Ising model on the maple-leaf lattice, with J₁, J₁′, J₁″, J₂ and J₂″

The infinite maple-leaf lattice consists of the integer points (x, y) with x + 3y not divisible by 7, with metric R² = x² + xy + y². Each site has a spin σ = ±1, and H = Σ J σᵢσⱼ, counting each pair once, with couplings labelled by symmetry class.

class | R² | example | pairs per site
1 | 1 | (1,0) to (2,0) | 1
1′ | 1 | (1,0) to (0,1) | 1
1″ | 1 | (0,1) to (1,1) | 1/2
2 | 3 | (−1,0) to (0,1) | 1
2″ | 3 | (1,0) to (0,2) | 1/2

Bound the ground-state energy per site, E₀, for (J₁, J₁′, J₁″, J₂, J₂″) = (6, −3, −2, 3, −2), (6, 1, 4, −3, −3), (3, 1, 2, 2, −1), (4, 1, 1, 1, −2) and (8, 4, −8, 2, 3).

With spatial averages C = ⟨σᵢσⱼ⟩, the energy per site is E = J₁C₁ + J₁′C₁′ + (1/2)J₁″C₁″ + J₂C₂ + (1/2)J₂″C₂″. An inequality that holds in every state of a small cluster can be averaged over all the cluster's symmetry images. That makes it a linear constraint on these moments in any configuration, periodic or not. Below, a, b, c, … are the values on a cluster's sites, in order, and brackets give the classes of their pairs. Each step adds a constraint that the last optimum violates, and minimizes E again. The steps were picked from a wider search, with the final certificate known.

For (6, −3, −2, 3, −2), E = 6C₁ − 3C₁′ − C₁″ + 3C₂ − C₂″. Term by term, E ≥ −14 at the moments (C₁, C₁′, C₁″, C₂, C₂″) = (−1, 1, 1, −1, 1).
On the equilateral triangle a (1,0), b (2,0), c (1,1) [all pairs in class 1], ⟨(a+b+c)²⟩ = 3 + 6C₁ ≥ 1, as the sum is odd, so L₁ = 1 + 3C₁ ≥ 0. It was −2 at the last optimum; now linear programming gives E ≥ −10 at (−1/3, 1, 1, −1, 1).
On the triangle a (1,0), b (−1,1), c (0,1) [ac, bc in class 1′; ab in 2], (a+b−c)² ≥ 1 gives L₂ = 1 − 2C₁′ + C₂ ≥ 0. It was −2; now E ≥ −7 at (−1/3, 0, 1, −1, 1).
On (1,−1), (−1,0), (0,1) [all pairs in class 2], (a+b+c)² ≥ 1 gives L₃ = 1 + 3C₂ ≥ 0. It was −2; now E ≥ −6 at (−1/3, 1/3, 1, −1/3, 1).
On (1,0), (0,1), (1,1) [ac in 1; ab in 1′; bc in 1″], (a−b+c)² ≥ 1 gives L₄ = 1 + C₁ − C₁′ − C₁″ ≥ 0. It was −2/3; now E ≥ −16/3 at (−1/3, 1/3, 1/3, −1/3, 1).
On (1,0), (0,1), (0,2) [bc in 1; ab in 1′; ac in 2″], (b+c−a)² ≥ 1 gives L₅ = 1 + C₁ − C₁′ − C₂″ ≥ 0. It was −2/3; now E ≥ −14/3 at (−1/3, 1/3, 1/3, −1/3, 1/3).
The certificate is E + 14/3 = (4/3)L₁ + (1/2)L₂ + (5/6)L₃ + L₄ + L₅, in which no term is negative. From above, a search of periodic cells suggests σ = −1 only where 2x − y ≡ 1, 6, 9, 12 mod 14 (12-site cell). Per cell 8 of 12, 4 of 12, 2 of 6, 8 of 12 and 2 of 6 pairs are antiparallel, which matches the optimum, so E₀ = −14/3.
Relative to the ordering energy (a uniformly random configuration’s energy minus this one’s), 14/3, the gap went 200%, 114%, 50%, 29%, 14%, 0, and dropping one constraint reopens it to 57% (L₁), 14% (L₂), 36% (L₃), 14% (L₄) or 14% (L₅). For general couplings the multipliers are (2J₁ + J₁″ + J₂″)/6 on L₁, (J₁″ + J₂″ − 2J₁′)/4 on L₂, (2J₁′ − J₁″ + 4J₂ − J₂″)/12 on L₃, −J₁″/2 on L₄ and −J₂″/2 on L₅. Varying J₁″ alone, the proof holds for −4 ≤ J₁″ ≤ 0. Below −4 the structure is beaten by σ = +1 only where 2x − y ≡ 2, 5 mod 7 (6-site cell), with moments (−1/3, −1/3, 1, −1/3, 1).

For (6, 1, 4, −3, −3), E = 6C₁ + C₁′ + 2C₁″ − 3C₂ − (3/2)C₂″. With L₁ to L₅, E ≥ −19/2 at (−1/3, −1, −1, 1, 1).
On the sites of L₄, (a+b+c)² ≥ 1 gives L₆ = 1 + C₁ + C₁′ + C₁″ ≥ 0. It was −4/3; now E ≥ −15/2 at (−1/3, −1/3, −1/3, 1, 1).
The certificate is E + 15/2 = L₁ + L₅ + 2L₆ + 3(1 − C₂) + (1/2)(1 − C₂″). Take σ = +1 only where x − y ≡ 0 mod 3 (18-site cell). Per cell 12 of 18, 12 of 18, 6 of 9, 0 of 18 and 0 of 9 pairs are antiparallel, which matches the optimum, so E₀ = −15/2.
Relative to the ordering energy, 15/2, the gap went 27%, 0, and dropping one constraint reopens it to 27% (L₁), 8.9% (L₅) or 27% (L₆). As C₁′ = −1/3 + (1/3)L₁ − L₅ + (1 − C₂″), any configuration within ε of E₀ has −1/3 − ε ≤ C₁′ ≤ −1/3 + 2ε.

For (3, 1, 2, 2, −1), E = 3C₁ + C₁′ + C₁″ + 2C₂ − (1/2)C₂″. With L₁ to L₆, E ≥ −17/6 at (−1/3, −1, 1/3, −1/3, 1).
On a (1,0), b (2,0), c (0,1), d (1,1), e (2,1), f (0,2), g (2,2), k (0,3), add these lines, whose means follow the arrows:
  3ab + 2(bd + cf) → 7C₁
  2df + de + fk → 4C₁′
  2cd + be → 3C₁″
  3ef + dk + gk → 5C₂
  −5af → −5C₂″
  2bc − 2ae → 0, in a further class 2′, with R² = 3
  ck − bf → 0, in a further class 3, with R² = 4
  ce − bg → 0, in a further class 3′, with R² = 4
Over 2⁸ states the least sum is −10, so L₇ = 10 + 7C₁ + 4C₁′ + 3C₁″ + 5C₂ − 5C₂″ ≥ 0. It was −2; now E ≥ −49/18 at (−1/3, −1/9, −5/9, −1/3, 7/9).
The certificate is E + 49/18 = (19/36)L₁ + (19/36)L₃ + (1/12)L₅ + (3/4)L₆ + (1/12)L₇. Take σ = −1 only where x − 11y ≡ 1, 2, 4, 6, 9, 10, 11, 12, 15, 17, 19, 20, 24, 26, 29, 34, 37, 39 mod 42 (36-site cell). Per cell 24 of 36, 20 of 36, 14 of 18, 24 of 36 and 2 of 18 pairs are antiparallel, which matches the optimum, so E₀ = −49/18.
Relative to the ordering energy, 49/18, the gap went 4.1%, 0, and dropping one constraint reopens it to 39% (L₁), 37% (L₃), 1.6% (L₅), 31% (L₆) or 4.1% (L₇). The simpler choice of σ = −1 only at (0,−1), (1,0), (4,0), (0,1), (2,1), (3,1), (0,2), (3,2), (4,2), (0,3), (0,4), (0,5), with periods (6,−2), (2,4) (24-site cell) has moments (−1/3, 0, −2/3, −1/3, 2/3), so the certificate's nonzero term is L₇ = 2/3, and it lies (1/12)·(2/3) = 1/18 above the lower bound.

For (4, 1, 1, 1, −2), E = 4C₁ + C₁′ + (1/2)C₁″ + C₂ − C₂″. With L₁ to L₇, E ≥ −19/6 at (−1/3, −1, 1, −1/3, 1).
On the sites of L₂, (a+b+c)² ≥ 1 gives L₈ = 1 + 2C₁′ + C₂ ≥ 0. It was −4/3; now E ≥ −53/18 at (−1/3, −13/27, −5/27, −1/27, 1).
The certificate is E + 53/18 = (17/18)L₁ + (1/6)L₇ + (1/6)L₈ + (1/6)(1 − C₂″). Take σ = +1 only where 2x − y ≡ 1, 2, 6, 8, 12, 13, 16, 19 mod 21 (18-site cell). Per cell 12 of 18, 12 of 18, 4 of 9, 12 of 18 and 0 of 9 pairs are antiparallel, and the moments are (−1/3, −1/3, 1/9, −1/3, 1), so E₀ = −53/18.
Relative to the ordering energy, 53/18, the gap went 7.5%, 0, and dropping one constraint reopens it to 61% (L₁), 7.5% (L₇) or 7.5% (L₈). The simpler choice of σ = −1 only where 2x − y ≡ 1, 3, 5, 9, 10, 11 mod 14 (12-site cell) has moments (−1/3, −1/3, −1/3, −1/3, 1/3), so the certificate's nonzero terms are L₇ = 2 and 1 − C₂″ = 2/3, and it lies (1/6)·2 + (1/6)·(2/3) = 4/9 above the lower bound.

For (8, 4, −8, 2, 3), E = 8C₁ + 4C₁′ − 4C₁″ + 2C₂ + (3/2)C₂″. With L₁ to L₈, E ≥ −61/6 at (−1/3, −1, 1, 1, −1).
On the sites of L₅, (a+b+c)² ≥ 1 gives L₉ = 1 + C₁ + C₁′ + C₂″ ≥ 0. It was −4/3; now E ≥ −55/6 at (−1/3, −1/3, 1, −1/3, −1/3).
On a (0,−2), b (1,−2), c (2,−2), d (−1,−1), e (0,−1), f (1,−1), g (2,−1), k (−2,0), l (−1,0), m (1,0), o (2,0), p (−2,1), r (−1,1), s (0,1), t (1,1), u (−2,2), v (−1,2), w (0,2), add:
  3(ab + be + cg + dk + dl + fg + mt + ot + pr + pu + sv + vw) + ae + cf + kl + mo + ru + sw → 42C₁
  3(ad + bc + go + kp + tw + uv) + ef + el + fm + lr + ms + rs → 24C₁′
  −5(bf + de + gm + lp + rv + st) → −30C₁″
  5(em + er + fl + fs + ls + mr) → 30C₂
  3(al + ce + fo + kr + mw + su) → 18C₂″
  2(ac + ak + co + ku + ow + uw) − 2(bl + dr + eg + ft + mv + ps) → 0, in class 3
Over 2¹⁸ states the least sum is −60, so L₁₀ = 10 + 7C₁ + 4C₁′ − 5C₁″ + 5C₂ + 3C₂″ ≥ 0. It was −4/3; now E ≥ −161/18 at (−1/3, −13/27, 1, −1/27, −5/27).
On the sites of L₄, (a+b−c)² ≥ 1 gives L₁₁ = 1 − C₁ + C₁′ − C₁″ ≥ 0. It was −4/27; now E ≥ −121/14 at (−1/3, −3/7, 19/21, −1/7, −5/21).
The certificate is E + 121/14 = (65/28)L₁ + (1/28)L₈ + (9/28)L₉ + (11/28)L₁₀ + (57/28)L₁₁. Take σ = −1 only at (0,−5), (−1,−4), (0,−4), (0,−3), (1,−2), (2,−2), (1,−1), (4,−1), (−2,0), (−1,0), (3,0), (4,0), (6,0), (−2,1), (0,1), (1,1), (5,1), (6,1), (0,2), (3,2), (−1,3), (0,3), (1,3), (2,3), (3,3), (0,4), (2,5), (3,5), (0,6), (2,6), with periods (−3,8), (8,2) (60-site cell). Per cell 40 of 60, 40 of 60, 0 of 30, 32 of 60 and 20 of 30 pairs are antiparallel, and the moments are (−1/3, −1/3, 1, −1/15, −1/3), so −121/14 ≤ E₀ ≤ −259/30. The gap, (1/28)·(4/15) = 1/105, comes from L₈ = 4/15. The search did not close it.
Relative to the ordering energy, 259/30, the gap went 18%, 6.2%, 3.6%, 0.11%, and dropping one constraint widens it to 45% (L₁), 0.39% (L₈), 3.7% (L₉), 6.2% (L₁₀) or 3.6% (L₁₁). The simpler choice of σ = −1 only at (0,−3), (1,−2), (2,−2), (3,−2), (1,−1), (−5,0), (−2,0), (−1,0), (3,0), (4,0), (5,0), (−5,1), (−2,1), (0,1), (1,1), (7,1), (−4,2), (0,2), (3,2), (4,2), (5,2), (−1,3), (−1,4), (1,4), (0,5), (1,5), with periods (9,−3), (3,6) (54-site cell) has moments (−1/3, −1/3, 1, −1/27, −1/3), so the certificate's nonzero terms are L₈ = 8/27 and L₁₀ = 4/27, and it lies (1/28)·(8/27) + (11/28)·(4/27) = 13/189 above the lower bound.

The searches whose results were kept took 1 s.